Hydrogen in a hard sphere with a tetrahedral field

In atomic units and without spin, H = ½p² − 1/r + 0.003(x²z − y²z) in the continuum ball r < 6, with ψ = 0 at its wall. Enclose E, the lowest level with L_z ≡ 0 mod 2 and odd parity in y. Levels are counted within that sector.

Bounds are rounded outwards (lower ones and floors down, upper ones up). Gaps come from the printed numbers.

Split off U = 0.003(x²z − y²z), which is at least −0.24948 in the ball. The rest separates, and local energies bound its first levels:
level | orbital (m) | at least | with U = −0.24948
1 | 3d (2) | 0.1803 | −0.0692
2 | 4f (2) | 0.4215 | 0.1720
3 | 5g (2) | 0.6875 | 0.4380

Try f = r²(6 − r)Y(2, 2), where Y(ℓ, m) are normalized spherical harmonics with Condon–Shortley signs, taken real and going as sin mφ.
  (x²z − y²z)Y(2, 2) = r³[(2√231/231)Y(5, 4)], and ⟨r³⟩ = 4536/55.
With ⟨½p²⟩ = 1/2 and ⟨1/r⟩ = 1/4, E ≤ 0.5 − 0.25 ≤ 0.2500, and the variance is 0.1222. Temple's bound E ≥ ⟨H⟩ − variance/(ρ − ⟨H⟩) needs a floor ρ under level 2 but above ⟨H⟩, and 0.1720 is too low.

To raise it, replace U by sU − 0.24948(1 − s), so that every level rises with s. A floor ρ for one level then stays valid at larger s. There, each negative root of (H − ρ)v = μ(H − ρ)²v in a basis gives a floor ρ + 1/μ for one of the levels below (Lehmann). With 308 polynomials, and each s chosen beforehand from their Ritz values:
s | floor used | new floors, from level 1 | seconds, given the matrices
1 | 0.4380 for level 3 | 0.1794, 0.4181 | 0.03
With ρ = 0.4181 as the floor for level 2, the single function f gives E ≥ 0.25000 − 0.1222/0.1681 ≥ −0.48. Four orthogonal functions, each normalized, do better:
function | row of H | row of H² | coefficient
r²(6 − r)Y(2, 2) | 0.25000, 0.24125, 0.03664, 0 | 0.184676, 0.600195, 0.064880, 0.039812 | 100
r²(6 − r)(r − 21/5)Y(2, 2) | 0.24125, 1.03307, 0.02983, 0.02510 | 0.600195, 2.466335, 0.107724, 0.156955 | −24
r⁵(6 − r)Y(5, 4) | 0.03664, 0.02983, 1.25000, 0.71524 | 0.064880, 0.107724, 2.924467, 6.147977 | −4
r⁵(6 − r)(r − 39/8)Y(5, 4) | 0, 0.02510, 0.71524, 2.96652 | 0.039812, 0.156955, 6.147977, 20.933112 | 1
That mixture has ⟨H⟩ ≈ 1929.50348/10593 ≈ 0.18215, ⟨H²⟩ ≈ 374.181296/10593 ≈ 0.035323 and variance 0.00214, so 0.1730 ≤ E ≤ 0.1822.

Lehmann's lower bound is Temple's for the best mixture. Here it and Ritz's upper bound use polynomials in r, x, y and z that vanish at the wall, and Δ ≈ 0.239 is the distance to level 2.
degree | functions | Lehmann from 0.4181 | Ritz | gap/Δ | seconds, given the matrices
3 | 1 | −0.48 | 0.26 | 3.1 | 0.003
4 | 3 | 0.170 | 0.182 | 0.050 | 0.003
5 | 7 | 0.1770 | 0.1804 | 0.014 | 0.003
6 | 13 | 0.1777 | 0.1797 | 0.0084 | 0.003
7 | 22 | 0.179331 | 0.179415 | 3.5e-4 | 0.003
9 | 50 | 0.1794051 | 0.1794104 | 2.2e-5 | 0.004
11 | 95 | 0.1794100757 | 0.1794100828 | 3.0e-8 | 0.007
The first floor, 0.1720, is below E itself.

The best function has ⟨x²z − y²z⟩ ≈ −0.623 (f has 0), and its largest weights are 0.9988 on Y(2, 2), 0.0011 on Y(5, 4), 1.6e-6 on Y(4, 2), 7.8e-7 on Y(6, 6) and 5.0e-7 on Y(8, 6) (uncertified).

Scaling the applied field:
factor | steps in s | level 2's floor before | after | lower | upper
0.1 | 1 | 0.3965 | 0.4214 | 0.180331 | 0.180332
0.3 | 1 | 0.3466 | 0.4212 | 0.180257 | 0.180258
0.7 | 1 | 0.2468 | 0.4198 | 0.179885 | 0.179886
1 | 1 | 0.1720 | 0.4181 | 0.179410 | 0.179411
1.3 | 2 | 0.0971 | 0.4158 | 0.178763 | 0.178764